Barta and Temple with polynomials for a Coulomb-plus-quadratic potential in a disc

(a) A particle in the unit disc, with ψ = 0 on the boundary, has H = −∇² + V with V = 1/r + 8r² (ħ²/2m = 1). E₀ is its lowest energy with angular momentum ℓ = 1. Enclose E₀.
(b) As in (a), with V = 3/r + 8r².
(c) As in (a), with V = 4/r + 8r².

Bounds are rounded outwards (lower ones down, upper ones up), the second level without V is rounded down, and energy variances are rounded up. Gaps and percentages come from the rounded numbers as printed.

(a) Writing ψ = re^(iθ)f(r) makes f a radial function in 4 dimensions, with ∇²f = f″ + 3f′/r and weight r³.

If f > 0 inside, Barta's inequality gives E₀ ≥ inf U, where U = Hf/f.

For f = (1 − r)(1 − r/3) = 1 − 4r/3 + r²/3, Hf = 5/r − 4 + r/3 + 8r² − 32r³/3 + 8r⁴/3, and
  r(3 − r)(1 − r)(U − 50/3) = 15 − 62r + 203r²/3 + 22r³/3 − 32r⁴ + 8r⁵ = (r − 1/2)²[8r(r − 3/2)² + (116/3 − 110r/3)] + (49/3)(r − 4/7)² ≥ 0
so E₀ ≥ 50/3 > 16.666.

For f = (1 − r)(1 + r/3 − 2r²/3) = 1 − 2r/3 − r² + 2r³/3, Hf = 3/r + 22/3 − 11r + 26r²/3 − 16r³/3 − 8r⁴ + 16r⁵/3, and
  r(1 + r)(3 − 2r)(U − 448/25) = 9 − 569r/25 − 498r²/25 + 1496r³/25 + 8r⁴ − 16r⁵ = (r − 1/2)²[r(1 − r)(24 + 16r) + 796r/25 + 873/25] + 3(r − 3/10)² ≥ 0
so E₀ ≥ 448/25 = 17.92.

Without V the second level of this sector is j² > 49, with j the second zero of the Bessel function of order 1. As
  r(V − 93/25) = 1 − 93r/25 + 8r³ = (r − 2/5)²(25/4 + 8r) + 3r²/20 ≥ 0
H's second level is E₁ ≥ 49 + 93/25 > 52 = ρ. If E₁ ≥ ρ, then (H − E₀)(H − ρ) ≥ 0, so a state of mean energy η < ρ and variance σ² gives Temple's bounds η − σ²/(ρ − η) ≤ E₀ ≤ η.

For f = 1 − 9r²/4 + 5r³/4, (H − 19)f = 1/r − 1 − 21r + 52r² − 95r³/4 − 18r⁴ + 10r⁵. Averaging over the normalized measure, ⟨rⁿ⟩ = 4/(n + 4). Then
  ‖f‖² = ⟨1 − 9r²/2 + 5r³/2 + 81r⁴/16 − 45r⁵/8 + 25r⁶/16⟩ = 1 − 3 + 10/7 + 81/32 − 5/2 + 5/8 = 19/224
  (f, (H − 19)f) = ⟨1/r − 1 − 93r/4 + 111r²/2 + 89r³/4 − 645r⁴/4 + 2055r⁵/16 + 173r⁶/16 − 45r⁷ + 25r⁸/2⟩ = 4/3 − 1 − 93/5 + 37 + 89/7 − 645/8 + 685/12 + 173/40 − 180/11 + 25/6 = 157/4620
  ‖(H − 19)f‖² = ⟨1/r² − 2/r − 41 + 146r + 579r²/2 − 4345r³/2 + 7515r⁴/2 − 1734r⁵ − 27647r⁶/16 + 1895r⁷ − 151r⁸ − 360r⁹ + 100r¹⁰⟩ = 2 − 8/3 − 41 + 584/5 + 193 − 8690/7 + 7515/4 − 2312/3 − 27647/40 + 7580/11 − 151/3 − 1440/13 + 200/7 = 4153/24024
so η = 19 + (157/4620)/(19/224) = 60821/3135 and σ² = (4153/24024)/(19/224) − (1256/3135)² < 1.88. Thus E₀ ≥ 60821/3135 − 1.88/(52 − 60821/3135) > 19.342.

So 19.342 ≤ E₀ ≤ 19.401, a gap of 0.40% of the kinetic energy (14.7). Numerically (uncertified) E₀ ≈ 19.3852. On the same scale the lower bounds 16.666, 17.920 and 19.342 miss it by 18%, 10% and 0.29%, and the upper by 0.11%.

(b) For f = (1 − r)(1 − r/2) = 1 − 3r/2 + r²/2, Hf = 15/(2r) − 17/2 + 3r/2 + 8r² − 12r³ + 4r⁴, and
  r(2 − r)(1 − r)(U − 20) = 15 − 57r + 63r² − 4r³ − 24r⁴ + 8r⁵ = (r − 5/8)²[8r(r − 7/8)² + (603/16 − 123r/4)] + (285/1024 − 139r/512) ≥ 0
so E₀ ≥ 20.

For f = (1 − r)(1 + 3r/2 − 3r²/2) = 1 + r/2 − 3r² + 3r³/2, Hf = 3/(2r) + 51/2 − 63r/2 + 25r²/2 + 4r³ − 24r⁴ + 12r⁵, and
  r(2 + 3r − 3r²)(U − 22) = 3 + 10r − 75r² + 82r³ + 24r⁴ − 24r⁵ = (r − 1/2)²[r(1 − r)(24 + 24r) + 64r + 12] + r² ≥ 0
so E₀ ≥ 22.

As
  r(V − 54/7) = 3 − 54r/7 + 8r³ = 8r(r − 1/2)² + 8(r − 17/28)² + 5/98 ≥ 0
H's second level is E₁ ≥ 49 + 54/7 > 56 = ρ.

For f = 1 + r − 4r² + 2r³, (H − 23)f = 12 − 65r + 106r² − 38r³ − 32r⁴ + 16r⁵. Averaging over the normalized measure, ⟨rⁿ⟩ = 4/(n + 4). Then
  ‖f‖² = ⟨1 + 2r − 7r² − 4r³ + 20r⁴ − 16r⁵ + 4r⁶⟩ = 1 + 8/5 − 14/3 − 16/7 + 10 − 64/9 + 8/5 = 43/315
  (f, (H − 23)f) = ⟨12 − 53r − 7r² + 352r³ − 624r⁴ + 348r⁵ + 68r⁶ − 128r⁷ + 32r⁸⟩ = 12 − 212/5 − 14/3 + 1408/7 − 312 + 464/3 + 136/5 − 512/11 + 32/3 = 74/1155
  ‖(H − 23)f‖² = ⟨144 − 1560r + 6769r² − 14692r³ + 15408r⁴ − 3512r⁵ − 7420r⁶ + 5824r⁷ − 192r⁸ − 1024r⁹ + 256r¹⁰⟩ = 144 − 1248 + 13538/3 − 58768/7 + 7704 − 14048/9 − 2968 + 23296/11 − 64 − 4096/13 + 512/7 = 2102/9009
so η = 23 + (74/1155)/(43/315) = 11101/473 and σ² = (2102/9009)/(43/315) − (222/473)² < 1.49. Thus E₀ ≥ 11101/473 − 1.49/(56 − 11101/473) > 23.423.

So 23.423 ≤ E₀ ≤ 23.470, a gap of 0.32% of the kinetic energy (14.7). Numerically (uncertified) E₀ ≈ 23.4616. On the same scale the lower bounds 20.000, 22.000 and 23.423 miss it by 24%, 9.9% and 0.26%, and the upper by 0.057%.

(c) For f = (1 − r)(1 − r/2) = 1 − 3r/2 + r²/2, Hf = 17/(2r) − 10 + 2r + 8r² − 12r³ + 4r⁴, and
  r(2 − r)(1 − r)(U − 65/3) = 17 − 190r/3 + 69r² − 17r³/3 − 24r⁴ + 8r⁵ = (r − 2/3)²[8r(r − 5/6)² + (720/19 − 293r/9)] + (529/513)(r − 9/23)² ≥ 0
so E₀ ≥ 65/3 > 21.66.

For f = (1 − r)(1 + 7r/3 − 2r²) = 1 + 4r/3 − 13r²/3 + 2r³, Hf = 40 − 142r/3 + 16r² + 32r³/3 − 104r⁴/3 + 16r⁵, and
  (1 − r)(3 − 2r)(1 + 3r)(U − 191/8) = 387/8 − 475r/2 + 2867r²/8 − 445r³/4 − 104r⁴ + 48r⁵ = (r − 1/2)²[(1 − r)[(1 − r)(40 + 48r) + 589/4] + 47/8] + 3/32 + 7r/16 ≥ 0
so E₀ ≥ 191/8 > 23.87.

As
  r(V − 75/8) = 4 − 75r/8 + 8r³ = (r − 5/8)²(10 + 8r) + 3/32 ≥ 0
H's second level is E₁ ≥ 49 + 75/8 > 58 = ρ.

For f = 1 − r, (H − 26)f = 7/r − 30 + 26r + 8r² − 8r³. Averaging over the normalized measure, ⟨rⁿ⟩ = 4/(n + 4). Then
  ‖f‖² = ⟨1 − 2r + r²⟩ = 1 − 8/5 + 2/3 = 1/15
  (f, (H − 26)f) = ⟨7/r − 37 + 56r − 18r² − 16r³ + 8r⁴⟩ = 28/3 − 37 + 224/5 − 12 − 64/7 + 4 = −1/105
  ‖(H − 26)f‖² = ⟨49/r² − 420/r + 1264 − 1448r + 84r² + 896r³ − 352r⁴ − 128r⁵ + 64r⁶⟩ = 98 − 560 + 1264 − 5792/5 + 56 + 512 − 176 − 512/9 + 128/5 = 194/45
so η = 26 + (−1/105)/(1/15) = 181/7 and σ² = (194/45)/(1/15) − (1/7)² = 9503/147. Thus E₀ ≥ 181/7 − (9503/147)/(58 − 181/7) = 16096/675 > 23.84.

So 23.87 ≤ E₀ ≤ 25.86, a gap of 13% of the kinetic energy (14.8). Numerically (uncertified) E₀ ≈ 25.447. On the same scale the lower bounds 21.66, 23.87 and 23.84 miss it by 26%, 11% and 11%, and the upper by 2.8%.